Stability against breakup of charges (+2, +2, −1, −3) of masses (1, 1, 1, 1)

Four point charges move in continuous three-dimensional space, with H = Σ pᵢ²/2mᵢ + Σᵢ<ⱼ qᵢqⱼ/rᵢⱼ and ħ = 1. Particles 1 to 4 have charges +2, +2, −1, −3 and masses 1, 1, 1, 1. E is the bottom of the spectrum, at zero total momentum, with identical particles symmetric in space. Labels such as 13 name groups of particles. Is there a bound state, and by how much?

All bounds are rounded outwards (lower ones down, upper ones up). Percentages come from the printed numbers and, except the first trial function's, are rounded down.

By the HVZ theorem the continuum starts at the lowest breakup into two fragments. A trial energy proves binding only against lower bounds on those. A fragment with no attraction counts as 0, and a pair with attraction −g/r and ν = 1/mᵢ + 1/mⱼ has −g²/(2ν). Triples are bounded below by a verified local energy (Barta) or by their pairs. Upper bounds come from Gaussians or from their own breakups. Rounded outwards:
13, 23: g = 2, ν = 2, energy −1
14, 24: g = 6, ν = 2, energy −9
123: [−1.0015, −1.0000], not shown to be below its pair 13
124: [−11.7818, −11.7576], at least 30% below its pair 14
134, 234: [−9.0109, −9.0000], not shown to be below its pair 14

The breakups, up to symmetry, are:
fragments | their charges | energy
124 + 3 | +1, −1 | [−11.7818, −11.7576]
13 + 24 | +1, −1 | −10
134 + 2 | −2, +2 | [−9.0109, −9.0000]
123 + 4 | +3, −3 | [−1.0015, −1.0000]
12 + 34 | +4, −4 | 0
The lowest is 124 + 3. If the lowest breakup has oppositely charged fragments, their 1/r tail binds them. Here every breakup is of that type. So the system is bound whatever a trial function gives.

A first trial function is exp(−Σ aᵢⱼrᵢⱼ²), with a₁₃ = a₂₃ = 0.069, a₁₄ = a₂₄ = 1.5 and the rest zero. Its kinetic energy is (3/2)Σaν ≈ (3/2)(2 × 0.069 × 2 + 2 × 1.5 × 2) ≈ 9.41. Each ⟨1/r⟩ is √(8/(πΩ)), where Ω is the pair's resistance in a network of conductances aᵢⱼ: Ω₁₂ = 1.275, Ω₁₃ = Ω₂₃ = 7.565, Ω₁₄ = Ω₂₄ = 0.6520, Ω₃₄ = 7.580. The potential energy is 4 × 1.413 − 4 × 0.5802 − 12 × 1.976 + 3 × 0.5796 ≈ −18.64. The total, about −9.23, is 22% short of −11.7818.

Sums of such Gaussians, symmetrized and with every aᵢⱼ locally optimized as a random search adds terms, under a growing cap on their widths, give in ball arithmetic the upper bounds U. Margins are relative, and rounded down.
Gaussians | U | margin below −11.7818 | below −11.7576 (no proof) | seconds
1 | −10.53 | −10.7% | −10.5% | 0.04
3 | −11.82 | 0.324% | 0.530% | 0.2
8 | −12.04 | 2.19% | 2.40% | 0.6
20 | −12.1247 | 2.91% | 3.12% | 1.9
60 | −12.1411 | 3.04% | 3.26% | 4.9
200 | −12.1421 | 3.05% | 3.27% | 17

U first passes −11.7818 with three Gaussians. The system is bound, by at least 0.360. A separate splitting of H into triples gives E ≥ −12.502, so the binding energy is at most 0.745.

In the last trial state (⟨1/r⟩ is rounded so as to raise the energy, and ⟨r⟩ is uncertified):
pairs | qᵢqⱼ | ⟨1/r⟩ | ⟨r⟩ | ⟨r⟩ of the pair alone
12 | +4 | 1.3748 | 0.949 | –
13, 23 | −2 | 0.70260 | 2.07 | 1.50
14, 24 | −6 | 2.4118 | 0.664 | 0.500
34 | +3 | 0.65651 | 2.09 | –